Lehmann's bounds on three ¹A₁ levels of Li₂H₂⁶⁺ (T shape, R = 1.25 bohr)

Two electrons move in the continuum around fixed nuclei: H(1), H(2) and Li(2) are each a distance R from Li(1), with H(1) and H(2) opposite and Li(2) at right angles to them, where R = 1.25. In atomic units Ĥ = h₁ + h₂ + 1/r₁₂, with h = −∇²/2 − 3/r_Li(1) − 1/r_H(1) − 1/r_H(2) − 3/r_Li(2). Energies omit the nuclear repulsion, 2·3/1.25 + 9/1.25 + 2·3/1.768 + 1/2.5 ≈ 15.794. The point group is C2v, with Li(1) at (0, 0, −0.47), H(1) at (0, 1.25, −0.47), H(2) at (0, −1.25, −0.47) and Li(2) at (0, 0, 0.78). In the sector ¹A₁ (totally symmetric), the levels are E₀ ≤ E₁ ≤ …, with each multiplet counted once. Enclose the lowest few together.

Energy bounds are rounded outwards (lower ones and ρ down, upper ones up), and certified gaps are rounded up. Heights above E₀ and their percentages come from the printed bounds.

The states of h below −1.46 are counted by the eigenvalues above 1 of its Birman–Schwinger kernel. Expanding that in 2024 Sturmians, with a bound on the rest, shows that eigenvalue number 30 is at most 0.982, so there are only 29: 12×a₁ + 7×b₂ + 7×b₁ + 3×a₂. Gaussian orbitals |i⟩ approximate those, and 4×a₁ + b₂ + 2×b₁ more allow for correlation. Bounds on their residuals prove h ≥ Σ eᵢ|i⟩⟨i| − 1.46(1 − P), where P projects on all 36. These are the main ones used below, with their radius about the centre of charge, their mean inverse distance from each kind of centre (which shows where they sit) and their e:

orbital | √⟨r²⟩ | ⟨1/r_Li(1)⟩ | ⟨1/r_H(1)⟩ | ⟨1/r_Li(2)⟩ | e
1a₁ | 0.723 | 2.32 | 0.74 | 1.47 | −8.825
2a₁ | 0.892 | 1.63 | 0.64 | 2.44 | −7.618
3a₁ | 1.5 | 1.01 | 0.93 | 0.67 | −4.135
4a₁ | 1.4 | 1.05 | 0.65 | 0.97 | −3.787
5a₁ | 1.9 | 0.59 | 0.50 | 0.91 | −3.201
6a₁ | 1.8 | 0.73 | 0.63 | 0.61 | −3.011

Without repulsion a configuration has its bare energy, the sum of its e. A state with an electron outside P is only known to lie above −8.825 − 1.46 = −10.285, a ceiling on every bound from these orbitals. Bazley's projection restores part of the repulsion: by Cauchy–Schwarz, 1/r₁₂ is at least the operator that is (Q r₁₂ Q)⁻¹ on a set Q of configurations and 0 elsewhere, so that replacement lowers every level.

Alone in Q, a configuration is lifted by 1/⟨r₁₂⟩, which is less than its true ⟨1/r₁₂⟩, while the others stay at their bare energies. The lowest few are:

sector | configuration | bare | ⟨r₁₂⟩ | bare + 1/⟨r₁₂⟩ | ⟨1/r₁₂⟩
¹A₁ | (1a₁)² | −8.825 − 8.825 = −17.650 | 0.9185 | −16.56 | 1.49
¹A₁ | 1a₁ 2a₁ | −8.825 − 7.618 = −16.443 | 0.7824 | −15.16 | 1.80
¹A₁ | (2a₁)² | −7.618 − 7.618 = −15.236 | 1.022 | −14.26 | 1.49
¹A₁ | 1a₁ 3a₁ | −8.825 − 4.135 = −12.960 | 1.567 | −12.32 | 0.856
¹A₁ | 1a₁ 4a₁ | −8.825 − 3.787 = −12.612 | 1.357 | −11.88 | 1.05
¹A₁ | 1a₁ 5a₁ | −8.825 − 3.201 = −12.026 | 1.964 | −11.52 | 0.663
¹A₁ | 1a₁ 6a₁ | −8.825 − 3.011 = −11.836 | 1.785 | −11.28 | 0.690

That projection supplies a ρ ≤ Eₙ. Take the lowest n Ritz functions ψ of K correlated Gaussians, with upper bounds λ and residuals r = (Ĥ − λ)ψ. If their matrix of (Ĥ − x)(Ĥ − ρ) has k negative eigenvalues, then at least k levels lie between x and ρ, so Eₙ₋ₖ > x. That is Lehmann's bound. Even with half its kinetic energy, h is certified to stay above −14.3. So with T the electrons' kinetic energy and any s > 0, Ĥ + c ≥ (T + s)/2 for c = 28.6 + s/2. Dividing the product by Ĥ + c gives a weighted bound, in which (ρ + c)μ takes the place of ‖r‖² when x is near λ, for a certified μ ≥ 2⟨r|(T + s)⁻¹|r⟩. For comparison, "one by one" estimates the gap from applying that to single functions from the top down, each taking as its ρ the better of the result for the level above and Bazley's bound on it.

¹A₁ has 16·17/2 (a₁⊗a₁) + 8·9/2 (b₂⊗b₂) + 9·10/2 (b₁⊗b₁) + 3·4/2 (a₂⊗a₂) = 223 configurations. With Q made from the lowest orbitals:

orbitals | size of Q | E₀ ≥ | E₁ ≥ | E₂ ≥ | E₃ ≥
1 | 1 | −16.562 | −16.443 | −15.236 | −12.960
2 | 3 | −16.508 | −15.106 | −14.085 | −12.960
3 | 4 | −16.504 | −15.105 | −14.085 | −12.960
4 | 5 | −16.500 | −15.105 | −14.084 | −12.960
6 | 12 | −16.470 | −15.068 | −14.045 | −12.279
9 | 21 | −16.466 | −15.041 | −14.018 | −12.273
13 | 34 | −16.460 | −15.032 | −14.015 | −12.271
29 | 140 | −16.449 | −15.010 | −13.991 | −12.246
32 | 182 | −16.422 | −14.975 | −13.947 | −12.212
36 | 223 | −16.406 | −14.911 | −13.890 | −12.201

Take n = 3, ρ = −12.201, s = 5 and c = 31.1. In brackets is each Ritz value's gap to its weighted lower bound, with both rounded outwards:

K | λ₀ | λ₁ | λ₂ | seconds
12 | −16.258 (0.615) | −14.656 (1.176) | −13.645 (2.028) | 0.7
24 | −16.308 (0.210) | −14.718 (0.384) | −13.722 (0.595) | 1.5
48 | −16.324 (0.038) | −14.738 (0.073) | −13.740 (0.110) | 4.1
96 | −16.3278 (0.0047) | −14.7421 (0.0089) | −13.743 (0.017) | 13
192 | −16.32820 (0.00052) | −14.7426 (0.0012) | −13.7441 (0.0021) | 49
384 | −16.328239 (0.000058) | −14.74266 (0.00013) | −13.74423 (0.00021) | 190

At K = 384, the certified gaps compare with the estimates from the matrix's diagonal alone:

level | ‖r‖²/(ρ − λ) | unweighted gap | μ(ρ + c)/(ρ − λ) | weighted gap | one by one
E₀ | 0.649/4.127239 ≈ 0.16 | 0.16 | 1.24×10⁻⁵·18.899/4.127239 ≈ 5.7×10⁻⁵ | 0.000058 | 0.00013
E₁ | 0.723/2.54166 ≈ 0.28 | 0.29 | 1.57×10⁻⁵·18.899/2.54166 ≈ 0.00012 | 0.00013 | 0.00027
E₂ | 0.726/1.54323 ≈ 0.47 | 0.47 | 1.69×10⁻⁵·18.899/1.54323 ≈ 0.00021 | 0.00021 | 0.00021

level | leading configurations (uncertified) | best enclosure | height above E₀
E₀ | (1a₁)² 92% | [−16.328297, −16.328239] | —
E₁ | 1a₁ 2a₁ 91% | [−14.74279, −14.74266] | [1.585449, 1.585637] (±0.0059%)
E₂ | (2a₁)² 91% | [−13.74444, −13.74423] | [2.583799, 2.584067] (±0.0052%)